An infinite chain of crossed dimers of O, with a cell of 3.9 bohr and model ions

The chain runs along x with period a = 3.9 bohr, and each cell holds O at ±(0, 1.35, 0), ±(1/2, 0, 1.35), given as (x/a, y, z) with y and z in bohr. The atoms are clamped model ions, with Z = 6, r_c = 0.55 for O. They repel as point charges, and attract an electron by −Z[erf(2r/r_c + 2) + erf(2r/r_c − 2)]/2r. Electrons, N = 24 per cell, move in all of three-dimensional space with kinetic energy p²/2 and repulsion 1/r (atomic units). Bound the ground-state energy per cell, e, in the limit of long periodic supercells. Then do the same for a second geometry (dimerized chain), with N = 12. That chain runs along x with period a = 5.2 bohr, and each cell holds O at ±(0.225, 0, 0), given as (x/a, y, z) with y and z in bohr.

Bounds are rounded outwards (lower ones down, upper ones up). Gaps, percentages and bounds on energy differences come from the printed numbers.

From below. Replace the repulsion by erf(r/s)/r with s = 0.93, which is smaller and has a positive Fourier transform. Its energy then lies above its tangent at any reference charge (Onsager). Neutralize each ion by Gaussian clouds ∝ exp(−r²/w²), with the charges 4.7 (w = 1.2) + 1.3 (w = 2.2). The electrons become independent, and a cloud of charge q adds q erf(r/√(w² + s²))/r to its ion's potential, which makes it short-ranged:

r | 0.3 | 0.6 | 1 | 2 | 3
O | 2.1 | −2.1 | −2.3 | −0.30 | −0.041

The constants per cell are −N/(s√π) = −14.56 for the electrons' self-energy, −37.25 for the clouds', and 12.92 from the leftover repulsions Σqq′ erfc(d/√(w² + w′² + s²))/d between sites at distance d. They come from these pairs, at unrounded d:

pair | d | number per cell | energy
O–O | 2.700 | 2 | 2.48
O–O | 2.729 | 8 | 9.48
O–O | 3.900 | 4 | 0.74
O–O | 4.743 | 4 | 0.19
O–O | 6.154 | 8 | 0.03
others | – | – | 0.001

Neumann walls can only lower the levels, so cut space at a centred tube of cross-section 11 × 11. Outside it the potential exceeds −0.0058, and electrons that find no lower level are placed at that floor. Each screened ion's potential is negative from the walls on, so adding its mirror images lowers the potential inside and makes it periodic. Those bands are certified with 4423 cosine and plane waves, where a Schur complement for the others costs 0.018, and on 19 k-points, where concavity in k costs 0.022. With both allowances they sum to at least −18.24, and the occupied ones, with all but the farthest waves' part of that complement, are:

band | parity | near k = 0 | sampled range | electrons | energy
1 | even in y, even in z | −2.150 | −2.150 to −1.830 | 2 | −4.086
2 | even in y, even in z | −0.957 | −1.830 to −0.957 | 2 | −2.819
3 | odd in y, even in z | −1.350 | −1.350 to −1.132 | 2 | −2.522
4 | even in y, odd in z | −1.350 | −1.350 to −1.132 | 2 | −2.522
5 | odd in y, even in z | −0.185 | −0.905 to −0.185 | 2 | −1.162
6 | even in y, odd in z | −0.185 | −0.905 to −0.185 | 2 | −1.162
7 | even in y, even in z | −0.837 | −0.837 to −0.458 | 2 | −1.195
8 | even in y, even in z | −0.637 | −0.637 to −0.458 | 2 | −1.115
9 | odd in y, odd in z | −0.552 | −0.552 to −0.236 | 2 | −0.893
10 | even in y, even in z | −0.535 | −0.535 to −0.009 | 2 | −0.454
11 | odd in y, odd in z | 0.077 | −0.236 to 0.149 | 0.737 | −0.081
12 | odd in y, even in z | −0.121 | −0.121 to 0.127 | 1.052 | −0.081
13 | even in y, odd in z | −0.121 | −0.121 to 0.127 | 1.053 | −0.081
14 | even in y, even in z | 0.039 | −0.091 to 0.104 | 0.526 | −0.031
15 | odd in y, even in z | −0.006 | −0.006 to 0.304 | 0.001 | −4×10⁻⁶
16 | even in y, odd in z | −0.006 | −0.006 to 0.304 | 0.001 | −4×10⁻⁶
The floor takes the other 0.63 of the 24 electrons, with energy −0.004. The energies total −18.208. Concavity, the farthest waves and rounding take off another 0.032.

From above. Take Bloch orbitals that vanish on the walls (3980 waves, periodic parts frozen around each of 7 k-points). Confining the electric field to the tube can only raise its energy (Thomson), which bounds the electrostatics by an Ewald sum over mirror images, whose cores only repel. The freezing damps exchange at separation r by no more than a factor 1 − (r/15)², and what lies beyond is negative and dropped.

trial state | kinetic | ions and Hartree ≤ | exchange ≤ | e ≤ | time
unpolarized | 28.11 | −62.36 | −10.85 | −45.1 | 23 s

The lower bound depends on the clouds as follows, each with its own s. The sums list the three constants in the order above, and gaps are relative to the trial state's exchange energy.

clouds | s | constants + bands | e ≥ | gap to −45.1, over 10.85 | time
points (w = 0) | 1.6 | −8.46 − 50.78 + 2.15 − 12.37 | −69.5 | 225% | 7 s
6 (w = 1.4) | 0.94 | −14.40 − 37.07 + 10.94 − 16.68 | −57.3 | 112% | 8 s
4.7 (w = 1.2) + 1.3 (w = 2.2) | 0.93 | −14.56 − 37.25 + 12.92 − 18.24 | −57.2 | 112% | 8 s

At fixed clouds, s trades two losses, measured here in the best trial state: the dropped repulsion erfc(r/s)/r, mirror images included, and the energy of the density's fluctuations about its mean.

s | dropped repulsion | fluctuations | constants + bands | e ≥
0.42 | 0.918 | 22.2 | −32.24 − 40.58 + 10.13 − 8.09 | −70.8
0.65 | 2.34 | 11.6 | −20.83 − 39.28 + 11.10 − 11.36 | −60.4
0.93 | 5.11 | 6.39 | −14.56 − 37.25 + 12.92 − 18.24 | −57.2
1.2 | 8.86 | 4.06 | −11.28 − 35.05 + 15.40 − 28.46 | −59.4
1.4 | 12.2 | 3.05 | −9.67 − 33.38 + 17.69 − 37.51 | −62.9

The walls can also be moved in. The spreads are the electrons' uncertified rms y and z.

tube | potential outside ≥ | e ≥ (Neumann) | spread | e ≤ (Dirichlet) | spread
8 × 8 | −0.11 | −57.6 | some at the floor | −44.5 | 1.33, 1.33
9 × 9 | −0.040 | −57.3 | some at the floor | −44.8 | 1.36, 1.36
11 × 11 | −0.0058 | −57.2 | some at the floor | −45.1 | 1.40, 1.40

So −57.2 ≤ e ≤ −45.1, a gap of 0.504 per electron. Per cell it is 112% of the trial exchange energy and 27% of the upper bound's size. Narrowing the tube to 8 × 8 costs 0.4 below and 0.6 above, and there the proved floor outside, which is not sharp, limits the Fermi level. At s = 0.93 the two losses make up 42.2% and 52.8% of the gap, and the band sum's allowances 0.3%, which leaves 4.7% for the rest.

The second chain. With s = 1 and the clouds 3.3 (w = 1.1) + 2.7 (w = 1.8), the pair terms include 2.238 from 1 O–O at 2.340, 0.982 from 1 O–O at 2.860 and 0.032 from 2 O–O at 5.200. In a tube of 8 × 8, the floor outside is −0.0084 and the bands fill to that floor:

band | parity | near k = 0 | sampled range | electrons | energy
1 | even in y, even in z | −1.486 | −1.486 to −1.415 | 2 | −2.907
2 | even in y, even in z | −0.741 | −1.109 to −0.741 | 2 | −1.913
3 | even in y, even in z | −0.637 | −0.637 to 0.052 | 1.71 | −0.605
4 | odd in y, even in z | −0.397 | −0.397 to −0.289 | 2 | −0.702
5 | even in y, odd in z | −0.397 | −0.397 to −0.289 | 2 | −0.702
6 | odd in y, even in z | 0.126 | −0.123 to 0.128 | 0.86 | −0.071
7 | even in y, odd in z | 0.126 | −0.123 to 0.128 | 0.86 | −0.071
The floor takes the other 0.57 of the 12 electrons, with energy −0.005. The energies total −6.976. Concavity, the farthest waves and rounding take off another 0.012.

trial state | kinetic | ions and Hartree ≤ | exchange ≤ | e ≤ | time
unpolarized | 12.165 | −30.547 | −5.073 | −23.45 | 4 s

clouds | s | constants + bands | e ≥ | gap to −23.45, over 5.073 | time
points (w = 0) | 1.7 | −3.983 − 23.895 + 1.012 − 6.286 | −33.16 | 191% | 4 s
6 (w = 1.4) | 1.1 | −6.155 − 17.935 + 3.165 − 7.893 | −28.82 | 106% | 4 s
3.3 (w = 1.1) + 2.7 (w = 1.8) | 1 | −6.770 − 18.265 + 3.252 − 6.988 | −28.78 | 105% | 4 s

s | dropped repulsion | fluctuations | constants + bands | e ≥
0.45 | 0.413 | 10.3 | −15.045 − 20.092 + 2.510 − 2.912 | −35.54
0.7 | 1.03 | 5.34 | −9.672 − 19.366 + 2.775 − 4.249 | −30.52
1 | 2.15 | 2.94 | −6.770 − 18.265 + 3.252 − 6.988 | −28.78
1.2 | 3.09 | 2.12 | −5.642 − 17.463 + 3.664 − 9.583 | −29.03
1.5 | 4.72 | 1.39 | −4.514 − 16.239 + 4.410 − 13.975 | −30.32

tube | potential outside ≥ | e ≥ (Neumann) | spread | e ≤ (Dirichlet) | spread
5 × 5 | −0.24 | −29.71 | some at the floor | −22.42 | 0.847, 0.847
6 × 6 | −0.081 | −29.03 | some at the floor | −23.13 | 0.909, 0.909
8 × 8 | −0.0084 | −28.78 | some at the floor | −23.45 | 0.976, 0.976

So −28.78 ≤ e ≤ −23.45, a gap of 0.444 per electron. Per atom (4 in the first cell and 2 in the second), the second energy minus the first lies between −3.12 and 2.58, though the upper bounds alone differ by −0.45.